Sums of squares for the gap of a qubit chain with a matrix-product ground state

On an infinite chain with the states |0⟩, |1⟩, Ω has amplitudes ⋯A(s₁)A(s₂)⋯, where
A(0) = [[3,−2], [1,−2]]
A(1) = [[2,−2], [2,0]]
In H = Σhᵢ, each h projects 3 adjacent sites on the kernel of their density matrix in Ω. Bound the bulk gap Δ.

All bounds are rounded outwards (lower ones down, upper ones up). The percentage width comes from the printed bounds, as does the percentage after “at least”, which is rounded down.

The entries of A(s₁)A(s₂)A(s₃) give the 3-site states that occur in Ω:
(1,1): 19|000⟩ + 10|001⟩ − 8|011⟩ + 12|100⟩ + 8|101⟩ − 4|110⟩ − 8|111⟩
(1,2): −10|000⟩ − 14|001⟩ + 8|010⟩ − 4|011⟩ − 8|100⟩ − 8|101⟩ + 8|110⟩
(2,1): 5|000⟩ + 6|001⟩ − 8|010⟩ − 8|011⟩ + 14|100⟩ + 4|101⟩ + 8|110⟩
(2,2): −6|000⟩ − 2|001⟩ + 8|010⟩ + 4|011⟩ − 4|100⟩ − 12|101⟩ − 8|111⟩
They span 4 of 8 dimensions. Products of length 2 span all 2×2 matrices and 3 sites have exactly 4 zero-energy states. So on any longer stretch those differ only by their end indices, and Ω is the infinite chain's only one. The range of h is the orthogonal complement, spanned by these vectors:
2|001⟩ − |011⟩ − 2|100⟩ + |110⟩
|010⟩ + 2|011⟩ + 2|101⟩ + 2|110⟩ − |111⟩
4|000⟩ − |010⟩ + 2|011⟩ − 2|100⟩ − 2|101⟩ + 3|110⟩ + |111⟩
2|001⟩ + 5|010⟩ + |011⟩ + 2|100⟩ + |110⟩ + 4|111⟩

The transfer map E(X) = ΣA(s)XA(s)ᵀ is [[13,−10,−10,8], [7,−6,−6,4], [7,−6,−6,4], [5,−2,−2,4]] on X₁₁,X₁₂,X₂₁,X₂₂. From (x + 4)x²(x − 9) = 0 its top eigenvalue is λ = 9, with left eigenvector L = [[11,−6], [−6,8]] and right R = [[11,5], [5,7]]. The next in modulus is −4, so the correlation length is 1.23.

One site has density matrix [[49,8], [8,32]]/81. A single mode Σₓe^(ikx)(Oₓ − ⟨O⟩)Ω is orthogonal to Ω, so Δ is at most its energy f/S, where f and S are the Fourier sums over all x of ⟨O₀†HOₓ⟩ and of the connected Cₓ = ⟨O₀†Oₓ⟩. Cₓ and S come from unrounded values. Leaving out each O that repeats a bound:
O | ⟨O⟩ | C₀, C₁, C₂ | f | k | S | Δ ≤
|0⟩⟨0| | 49/81 | 0.239, 272/6561, 64/6561 | 0.480 + 0.154 cos k + 0.0423 cos 2k | π | 0.191 | 1.93
|0⟩⟨1| | 8/81 | 0.385, −640/6561, 400/6561 | 0.585 + 0.0684 cos k + 0.00182 cos 2k | π | 0.800 | 0.649
|1⟩⟨0| | 8/81 | 0.595, −640/6561, 400/6561 | 0.911 + 0.118 cos k − 0.00809 cos 2k | π | 1.01 | 0.778
Optimizing a plane wave of one tensor B that replaces the A's on 1, 2, 3, 4, 5, 6 sites (4, 8, 16, 32, 64, 128 parameters, 0.09 s) gives Δ ≤ 0.24079, 0.24070, 0.24069, 0.24069, 0.24069, 0.24069 at k = π.

A short certificate, checked exactly, is M = 0.5{h₁,h₂} + 0.5{h₂,h₃} + {h₁,h₃} + 0.2h₁ + 0.4h₂ + 0.23h₃ ≥ 0, with h² = h. The anticommutators have total weight 1 at each distance up to 2, as in H², and farther terms commute and have products ≥ 0. So the translates of M add up to at most H² − 0.17H, and Δ ≥ 0.17.

Lower bounds. Let εₘ be the least nonzero level of m consecutive terms with open ends. Terms more than 2 apart commute, so their products are ≥ 0, and ‖h‖ ≤ 1. Squaring the block and adding its translates, as Knabe did, then gives Δ ≥ (mεₘ − 2²)/(m − 2), which no length below makes positive. More flexibly, a semidefinite program makes Σᵢⱼhᵢhⱼ/(m − |i − j|) − γΣhᵢ/m + Y⊗1 − 1⊗Y ≥ 0 on the block, where Y acts on the excited states of m − 1 terms, within each class of strings that they connect. Over all translates Y cancels and only distant products are missing, so H² ≥ γH and Δ ≥ γ.
m | largest matrix | εₘ ≥ | unknowns in Y | γ | seconds
3 | 32 | 0.3961 | 78 | 0.2388 | 0.03
4 | 64 | 0.3435 | 406 | 0.24031 | 0.1
5 | 128 | 0.3167 | 1830 | 0.24058 | 2
6 | 256 | 0.2978 | – | not run | 0.05
7 | 512 | 0.2857 | – | not run | 0.2

What mattered at m = 5. Each version of that inequality is limited by a worst block state (uncertified), whose products at distance 0, 1, … add up to about the best γ, in units of its energy. With Y = 0 it has 11, 25, 28, 25, 11% of its energy on successive terms, whereas Y forces equal shares.
version | products by distance | γ
Y = 0 | 1.000, −0.870, 0.023, 0.0002, ≈0 | 0.152
no products beyond distance 2 | 1.000, −0.777, 0.017 | 0.24031
full | 1.000, −0.777, 0.017, 0.0002, ≈0 | 0.24058

So 0.24058 ≤ Δ ≤ 0.24069, a width of 0.046% of the upper bound. The level ε₇ exceeds Δ by at least 18%. A ring of 14 sites has gap 0.24069 (uncertified).